Glauber dynamics of the Ising antiferromagnet in a field on the centred square lattice

Every site of the centred square lattice (each corner site has 4 axial bonds and 4 diagonal bonds; each centre site has 4 diagonal bonds) has a spin + or −. A configuration's weight has a factor 9/10 per axial bond with equal spins, 3/5 per diagonal bond with equal spins and 3 per +. At rate 1 each site is redrawn given the rest. Bound the generator's least nonzero decay rate Δ, for all large periodic systems whose sides are multiples of 6 cells.

All bounds and ranges are rounded outwards (lower limits down, upper ones up). The percentage width comes from the printed bounds.

Dobrushin's bound. A one-site difference between two coupled copies heals at rate 1. It spreads to a neighbour no faster than its influence, the total variation by which it changes that neighbour's law. So Δ ≥ 1 − Σ influence. Throughout, outside neighbours are treated as independent, even if shared or adjacent, which only adds cases. A site's law, as one neighbour (the partner) changes, with one row for each value of its odds:
other neighbours | odds +:− without the partner | P(+) if the partner is +, − | influence (decimals rounded up)
corner site, axial bond (largest only):
axial +++, diagonal +++− | 19683:25000 | 177147/427147, 2187/4687 | 0.0519
axial ++−, diagonal +++− | 243:250 | 2187/4687, 27/52 | 0.0527
axial +−−, diagonal +++− | 6:5 | 27/52, 4/7 | 19/364
axial −−−, diagonal ++++ | 8:15 | 12/37, 16/43 | 76/1591
axial −−−, diagonal +++− | 40:27 | 4/7, 400/643 | 228/4501
corner site, diagonal bond (largest only):
axial ++++, diagonal ++− | 59049:50000 | 177147/427147, 19683/29683 | 0.2484
axial +++−, diagonal ++− | 729:500 | 2187/4687, 243/343 | 0.2419
axial ++−−, diagonal +++ | 81:125 | 243/868, 27/52 | 675/2821
axial +−−−, diagonal +++ | 4:5 | 12/37, 4/7 | 64/259
axial −−−−, diagonal +++ | 80:81 | 16/43, 400/643 | 0.2500
centre site, diagonal bond:
diagonal +++ | 81:125 | 243/868, 27/52 | 675/2821
diagonal ++− | 9:5 | 27/52, 3/4 | 3/13
diagonal +−− | 5:1 | 3/4, 25/28 | 1/7
diagonal −−− | 125:9 | 25/28, 625/652 | 75/1141
With the largest influences rounded up, 1 − max(4·0.0527 + 4·0.2393, 4·1/4) is about −0.17, so it fails.

Pairs. Minus the generator is a sum H of projectors hₓ = 1 − (conditional average over site x), which commute unless adjacent, so H² ≥ H + Σ{h,h′} over bonds. Also {h,h′} ≥ −c(th + h′/t) for any t > 0, with c the two sites' maximal correlation given the rest. The largest distinct values:
bond | their odds without each other | joint weights | c²
axial | 19683:25000, 243:250 | [[4782969,5467500], [6750000,6250000]] | 0.00273
axial | 243:250, 243:250 | [[59049,67500], [67500,62500]] | 0.00277
axial | 243:250, 6:5 | [[2187,2025], [2500,1875]] | 961875²/(4212·4375·4687·3900) = 0.00275
axial | 6:5, 6:5 | [[108,100], [100,75]] | 1900²/(208·175·208·175) = 0.00272
diagonal | 59049:50000, 81:125 | [[4782969,12301875], [6750000,6250000]] | 0.0594
diagonal | 729:500, 81:125 | [[59049,151875], [67500,62500]] | 0.0579
diagonal | 4:5, 81:125 | [[972,2500], [2025,1875]] | 3240000²/(3472·3900·2997·4375) = 0.0591
diagonal | 80:81, 81:125 | [[3888,10000], [6561,6075]] | 0.0598
So c ≤ 0.0527 on axial bonds and 0.2446 on diagonal bonds. Then weighting corner and centre sites 7:6 multiplies each term by the neighbour's weight over the site's, and 1 − max(4·0.0527 + (24/7)·0.2446, (14/3)·0.2446) is about −0.14, so it fails.

Clusters. A semidefinite program shares the products in H² among the bonds and the connected sets of k sites, so that each set's Σb{h,h′} + Σah is ≥ 0 for every boundary. Then Δ ≥ 1 − Σa, summed over the sets that contain a site.
k | shapes | boundary cases | Δ ≥ (each a constant) | Δ ≥ (each a depends on the neighbours) | unknowns in the latter | seconds
2 | 2 | 290 | fails (≈ −0.089) | 0.0527 | 88 | 0.1
3 | 5 | 5908 | 0.136 | 0.248 | 471 | 16
Without the positive products of non-neighbours, k = 3 gives 0.246.

Upper bound. Δ ≤ ⟨H²⟩/⟨H⟩ for any test function. Take Σεₓuₓ, with u = 1, −1 on +, − and ε changing sign across diagonal bonds only, of size 3:4 on corner and centre sites. With dₓ = hₓuₓ, the ratio is 1 + 2Σ_bonds Re(ε*ε′)⟨dd′⟩/Σ_sites |ε|²⟨d²⟩. Each average lies between its extremes over all boundary conditions of a surrounding patch:
patch | ⟨d²⟩ corner | ⟨d²⟩ centre | ⟨dd′⟩ axial | ⟨dd′⟩ diagonal | Δ ≤
14 sites (0.1 s) | 0.675 to 0.86 | 0.592 to 0.854 | 0.0252 to 0.0402 | 0.115 to 0.188 | 0.552
20 sites (1 s) | 0.712 to 0.849 | 0.674 to 0.82 | 0.0274 to 0.0383 | 0.131 to 0.172 | 0.461
Per cell, the last is 1 + (36·0.0383 − 96·0.131)/(9·0.849 + 16·0.82). So 0.248 ≤ Δ ≤ 0.461, a width of 46% of the upper bound.